The lowest D level of three bosons on a centre of charge 4, by projecting the repulsion

Three identical spinless bosons of unit mass and charge −1 move around a fixed charge Z = 4. In the continuum and in atomic units, H = Σᵢ(pᵢ²/2 − 4/rᵢ) + Σᵢ<ⱼ 1/rᵢⱼ. The sector D has L = 2 and even parity, with multiplets at E₁ ≤ E₂ ≤ …. Enclose E₁.

Bounds and ranges are rounded outwards (lower ends down, upper ends up), with the blocks' levels rounded down. The shares kept and each step's gap come from the printed numbers.

Without repulsion the orbitals lie at −8/n², and D begins with 1s²3d at −16.889; 1s²4d at −16.5. So E₁ ≥ −16.889. As Z → ∞ the lowest level becomes 1s²3d. The hydrogenic Slater integrals of 1s²3d, in units of Z, are F⁰ = 5/8 for 1s²; F⁰ = 1819/16384, G² = 81/65536 for 1s3d.

For a projector P on pair functions, Cauchy–Schwarz gives 1/r₁₂ ≥ P(P r₁₂ P)⁻¹P (Bazley). With a single function this replaces ⟨1/r₁₂⟩ by 1/⟨r₁₂⟩. At Z = 4 the three pairs of 1s²3d D are:
pair | number | ⟨1/r₁₂⟩ | ⟨r₁₂⟩ | share kept
1s² S | 1 | F⁰ = 2.500 | 0.5469 | 73%
1s3d D | 2 | F⁰ + G²/5 = 0.4451 | 2.653 | 85%
Summed over pairs, that keeps 2.58 of a repulsion of 3.39.

Let P cover all pairs from 1s, 3d, so that a boson outside this set feels no repulsion. Lower all omitted orbitals of each l to the first of them, written for instance ≥4d (Fox). This comparison Hamiltonian splits into blocks. The inner block, with all three in the set, has three states, starting at −14.307. The others have infinitely degenerate levels. Here are the lowest few, one for each symmetry of the core, which is named by its largest component:
1s² S + ≥4d: −14.172 − 8/16 ≥ −14.672
1s + ≥2p, ≥2p: −8.000 − 8/4 − 8/4 ≥ −12.000
The first undercuts −14.307, so E₁ ≥ −14.672.

Next we add hydrogenic shells or compact orbitals r^(l+j) exp(−8r), j = 0, 1, …, whose one-boson levels are also replaced by lower bounds. Compact (1,1) means one s and one p in all. At each step E₁ lies above the lesser of the two block columns, and below full CI in the same orbitals, all verified in interval arithmetic. Gaps are relative to 3.012, the best CI energy's rise above −16.889, and times leave out the integrals and the other moves.
step | added | states | inner block's lowest level | lowest other block | CI | gap | seconds | other moves tried, and their gaps
1 | 1s, 3d | 3 | −14.307 | S + ≥4d at −14.672 | −13.498 | 39% | 0.07 | –
2 | 4d–5d | 35 | −14.397 | S + ≥6d at −14.395 | −13.721 | 22% | 0.03 | compact (1,1): 27%
3 | compact (1,1) | 55 | −14.089 | S + ≥6d at −14.086 | −13.784 | 10% | 0.04 | 6d: 22%
4 | compact (2,2,1) | 151 | −13.966 | S + ≥6d at −13.963 | −13.848 | 3.9% | 0.05 | 6d: 10%
5 | compact (3,3,2,1) | 400 | −13.929 | S + ≥6d at −13.927 | −13.869 | 2.0% | 0.3 | 6d: 3.9%; 4f: 3.9%
6 | compact (5,4,3,2) | 940 | −13.915 | S + ≥6d at −13.913 | −13.876 | 1.3% | 0.2 | 6d: 2.0%; 4f: 2.0%
7 | compact (7,6,5,4,3) | 4003 | −13.904 | S + ≥6d at −13.902 | −13.877 | 0.90% | 0.5 | 6d: 1.3%; 4f: 1.3%
8 | 4f | 4542 | −13.903 | S + ≥6d at −13.902 | −13.877 | 0.86% | 0.6 | 6d: 0.90%
Step 2 moves the limiting block's ≥4d to ≥6d, worth 8(1/16 − 1/36) = 0.278, and the bound, now set by the inner block, gains 0.275. Thus −13.903 ≤ E₁ ≤ −13.877, from step 8.

These diagnostics are uncertified, and use unrounded values. The last CI state's repulsion of 2.64 comes mainly from the pair symmetries below. The fourth column is the share that the projection misses in each step's own CI state. The last is how far the lowest inner level, whichever state that then is, falls if this symmetry's repulsion is dropped.
symmetry | pairs | repulsion | missed at steps 1–8 | fall
S | 1.00 | 2.19 | 27%, 27%, 6.4%, 2.8%, 1.9%, 1.5%, 1.0%, 1.0% | 2.32
D | 2.00 | 0.443 | 15%, 0.64%, 0.66%, 0.67%, 0.65%, 0.62%, 0.51%, 0.29% | 0.664
In all 0.024 is missed, 95% of it in S pairs, against a last gap of 0.026. Traces aside, the CI state (in brackets, the inner block's) has 1.998 (1.998) s, 0.002 (0.002) p and 1.000 (1.000) d bosons, and in unscreened orbitals it includes 54% (52%) 1s²4d, 43% (45%) 1s²3d and 1.9% (1.8%) 1s²5d.

The D continuum starts at the lowest S level of two bosons, which a separate calculation puts in [−13.656, −13.655]. So E₁ is bound by 0.221 to 0.248. With the inner block's next level in place of its lowest, the best step gives only E₂ ≥ −13.902, which proves no gap above E₁.

Beyond first order, Δ = E₁ + (19/18)Z² − 0.84754Z lies in [−0.405, −0.378]. Projection and CI at other charges give:
Z = 6 (1s, 3d–5d + 25 compact): E₁ in [−33.344, −33.291], Δ in [−0.430, −0.376]
Z = 10 (1s, 3d–7d + 25 compact): E₁ in [−97.562, −97.452], Δ in [−0.482, −0.371]